Ground state of 3 logarithmic charges on the interval (−1, 2) beside 3 fixed charges

3 classical unit charges move on the interval (−1, 2), with the pair energy −ln|x − x′|. Each also has the energy U(x) = −5 ln|x + 1| − (1/2) ln|x| − ln|x − 2|, from a charge 5 fixed at −1, a charge 1/2 fixed at 0 and a charge 1 fixed at 2. Find the lowest energy E₀, and how many charges lie on each side of 0.

Bounds, including the cost of any other n, are rounded outwards (lower ones down, upper ones up). Gaps come from the printed bounds.

With the order fixed, and the number n of charges left of 0, every term is convex, so the energy lies above its tangent plane and a stationary point is that sector's minimum. Following Stieltjes, let y = Π(x − x_i). The force on x_i from the other mobile charges is y″/(2y′), and must equal U′ = −5/(x + 1) − (1/2)/x − 1/(x − 2). So (x³ − x² − 2x)y″ + (13x² − 19x − 2)y′ vanishes at all 3 zeros of y, and is a multiple of y. The leading power fixes the factor as 45x + λ, with λ still free.

Moving 45xy to the left leaves a tridiagonal eigenvalue problem for λ:
1 ↦ −45x
x ↦ −32x² − 19x − 2
x² ↦ −17x³ − 40x² − 8x
x³ ↦ −63x³ − 18x²
The leading minors of λ minus this matrix, by the three-term recursion, are
λ
λ² + 19λ − 90
λ³ + 59λ² + 414λ − 3600
λ⁴ + 122λ³ + 3825λ² + 16668λ − 199260

The last has 4 real roots. Each gives a y with a different n, as isolating its zeros in interval arithmetic shows, so every sector is covered. Σx and E use the unrounded zeros.
λ | Σx | zeros | n | E, at least
−73.617 | −0.625 | −0.413, −0.177, −0.035 | 3 | 8.7993
−40.149 | 1.344 | −0.288, −0.058, 1.691 | 2 | −1.3160
−13.302 | 2.923 | −0.125, 1.268, 1.78 | 1 | −7.1406
5.068 | 4.004 | 0.788, 1.4, 1.816 | 0 | −9.454995
Each sector attains its E, so −9.454995 ≤ E₀ ≤ −9.454994, with n = 0. Any other n costs at least 2.3 more. For n = 0, y ≈ x³ − 4.004x² + 5.077x − 2.003.

Cluster bounds, for comparison. Averaging over all subsets of m charges, E is 6/(m(m − 1)) times the mean energy of a subset in the weaker field tU, with t = (m − 1)/2. The same equation gives a subset's minimum. The last column is the gap per pair, relative to the unit coupling.
m | t | best positions | minimum | factor | lower bound | gap
2 | 1/2 | 0.897, 1.771 | −3.44174 | 3 | −10.326 | 29%